Can one electron bind six equal nuclei as a regular octahedron? Bounding the critical charge with a few certificates

An electron moves around these fixed nuclei, whose positions in bohr are R times these (x, y, z):
  1: charge 1 at (0.71, 0, 0)
  2: charge 1 at (0, 0.71, 0)
  3: charge 1 at (−0.71, 0, 0)
  4: charge 1 at (0, −0.71, 0)
  5: charge 1 at (0, 0, 0.71)
  6: charge 1 at (0, 0, −0.71)
E(R) is the ground-state energy. In atomic units, without the constant repulsion between the nuclei, H = −∇²/2 + V, where V is the sum over the nuclei of −(charge)/(distance from the nucleus). Write Δ for ∇².

The nuclei repel with an energy C/R, where C, the sum of their inverse distances at R = 1, is just over 14.063. If every nucleus has charge Z ≤ 2 instead, and all distances are divided by Z, the total energy is Z²(E(R) + ZC/R). An atom and bare nuclei far apart have −Z²/2. So the shape is bound only if
  ZC < −R(E(R) + 1/2).
Variational calculations with many Gaussians find the right side largest near R = 2.5, where E ≈ −2.8151 makes it 5.788 (computed). So the condition can be met up to about Z = 0.412. The task is to prove, without a basis set, that the right side is at most K = 6 for every R up to 10.

A few values of R are enough. With lengths in units of R, R²H is the kinetic energy plus R times a fixed potential, so R²E(R) is a minimum of linear functions of R. It is therefore concave, and lies above its chords. It is 0 at R = 0. The claim is that it lies above the parabola −R²/2 − KR. If a proved bound E ≥ e puts it above by a margin
  m = R²(1/2 + e) + KR,
call √(2m) that point's radius. The chord between two points R₁ < R₂ stays above the parabola if R₂ − R₁ is at most the sum of their radii, since the tangent from each point touches the parabola one radius away. So it is enough to cover the range from 0 to 10 with intervals of these radii, the last of them centred at 10 or beyond.

The local energy of φ = exp(−S) is
  W = Hφ/φ = V + ΔS/2 − |∇S|²/2.
For any state ψ, integration by parts gives ⟨ψ|H − W|ψ⟩ = ∫|∇ψ − ψ∇φ/φ|²/2 ≥ 0, so E ≥ inf W (Barta's inequality). Here S must be finite inside the region. It may have cusps, but no kink across a surface, which would add a delta function to W. “Proved” means that W ≥ the bound was verified for all configurations by interval arithmetic on boxes, with 1/r as a coordinate far away, and with each pole bounded through its coefficient. Proved bounds on E, and their radii, are rounded down.

Terms that are alike share a coefficient, and are written as sums:
  Σ is over all the nuclei
  Σ_K is over the pairs (1, 2), (1, 4), (1, 5), (1, 6), (2, 3), (2, 5), (2, 6), (3, 4), (3, 5), (3, 6), (4, 5) and (4, 6), 1.0R apart
  Σ_U is over the triples (1, 2, 3), (1, 4, 3), (1, 5, 3), (1, 6, 3), (2, 1, 4), (2, 3, 4), (2, 5, 4), (2, 6, 4), (5, 1, 6), (5, 2, 6), (5, 3, 6) and (5, 4, 6)
Inside a sum, a, b and d are the electron's distances from the first, second and third nucleus. So |∇a| = 1 and Δa = 2/a, and c = ∇a·∇b is the cosine of the angle between the directions to the two nuclei. Also r² = x² + y² + z².

Each new term in S comes from a scan of simple ones, with constants sized from the charges and the variational calculation at that R. Every candidate in turn is added, with all the coefficients roughly optimized, and one is picked by how much of the gap to the computed E it closes, with a penalty for its length. The other candidates shown are sampled afterwards, favouring those that gain, but leaving out any that beat it or nearly tie.

Round 1. Try R = 0.7. There E ≈ −7.25 (computed), which would allow a radius of 1.3. With only the term Σ(a), S loses too much of the margin. Try about 16 candidates for another term, including these:
  term | best bound | radius
  ln(Σ(exp(−a))) | −7.47 | 1.3
  ln(Σ(1/(1 + a))) | −7.92 | 1.1
Keep ln(Σ(exp(−a))).
With S = −0.12 Σ(a) − 4 ln(Σ(exp(−a))), E ≥ −7.49 is proved.
So m = 0.7²(1/2 − 7.49) + 6×0.7 ≈ 0.775, and the radius is at least 1.24, which reaches from 0 to 1.94. The intervals now reach R = 1.94.

Round 2. Step beyond the intervals by about the last radius, and try R = 3. There E ≈ −2.419 (computed), which would allow a radius of 1.2. The terms so far give at best −2.537 (computed), which loses too much of the margin. Try about 70 candidates for another term, including these:
  term | best bound | radius
  Σ_U(ln(a² + b² + d²)) | −2.498 | 0.19
  Σ(√(5 + a²)) | −2.525 | none
  Σ_K((a − b)⁴) | −2.451 | 0.94
Keep Σ_K((a − b)⁴).
With S = 0.153 Σ(a) − 0.8 ln(Σ(exp(−a))) − 0.0008 Σ_K((a − b)⁴), E ≥ −2.454 is proved.
So m = 3²(1/2 − 2.454) + 6×3 ≈ 0.414, and the radius is at least 0.9, which reaches from 2.1 to 3.9. That leaves a hole between 1.94 and 2.1.

Round 3. Try R = 2, inside the hole. There E ≈ −3.376 (computed), which would allow a radius of 1.0.
With S = 0.133 Σ(a) − 1.3 ln(Σ(exp(−a))) − 0.0016 Σ_K((a − b)⁴), E ≥ −3.419 is proved.
So m = 2²(1/2 − 3.419) + 6×2 ≈ 0.324, and the radius is at least 0.8, which reaches from 1.2 to 2.8. The intervals now reach R = 3.9.

Round 4. Step beyond the intervals by about the last radius, and try R = 4.6. There E ≈ −1.688 (computed), which would allow a radius of 2.2.
With S = 0.135 Σ(a) − 0.6 ln(Σ(exp(−a))) − 0.0003 Σ_K((a − b)⁴), E ≥ −1.731 is proved.
So m = 4.6²(1/2 − 1.731) + 6×4.6 ≈ 1.55, and the radius is at least 1.76, which reaches from 2.84 to 6.36. The intervals now reach R = 6.36.

Round 5. Step beyond the intervals by about the last radius, and try R = 8. There E ≈ −1.106 (computed), which would allow a radius of 4.3.
With S = 0.09 Σ(a) − 0.64 ln(Σ(exp(−a))) − 0.00005 Σ_K((a − b)⁴), E ≥ −1.174 is proved.
So m = 8²(1/2 − 1.174) + 6×8 ≈ 4.86, and the radius is at least 3.11, which reaches from 4.89 to 11.11. The intervals now reach R = 11.11.

Round 6. The end of the range needs a certificate of its own, so try R = 10. There E ≈ −0.974 (computed), which would allow a radius of 5.0.
With S = 0.072 Σ(a) − 0.68 ln(Σ(exp(−a))) − 0.00002 Σ_K((a − b)⁴), E ≥ −1.03 is proved.
So m = 10²(1/2 − 1.03) + 6×10 ≈ 7.00, and the radius is at least 3.74, which reaches from 6.26 to 13.74. The intervals now reach R = 13.74.

These 6 certificates prove E(R) ≥ −1/2 − 6/R for all R ≤ 10. So at none of those sizes can one electron bind this shape if 0.427 ≤ Z ≤ 2, where the lower end is just over K/C. In particular, H₆⁵⁺ is not bound in this shape at any of these sizes.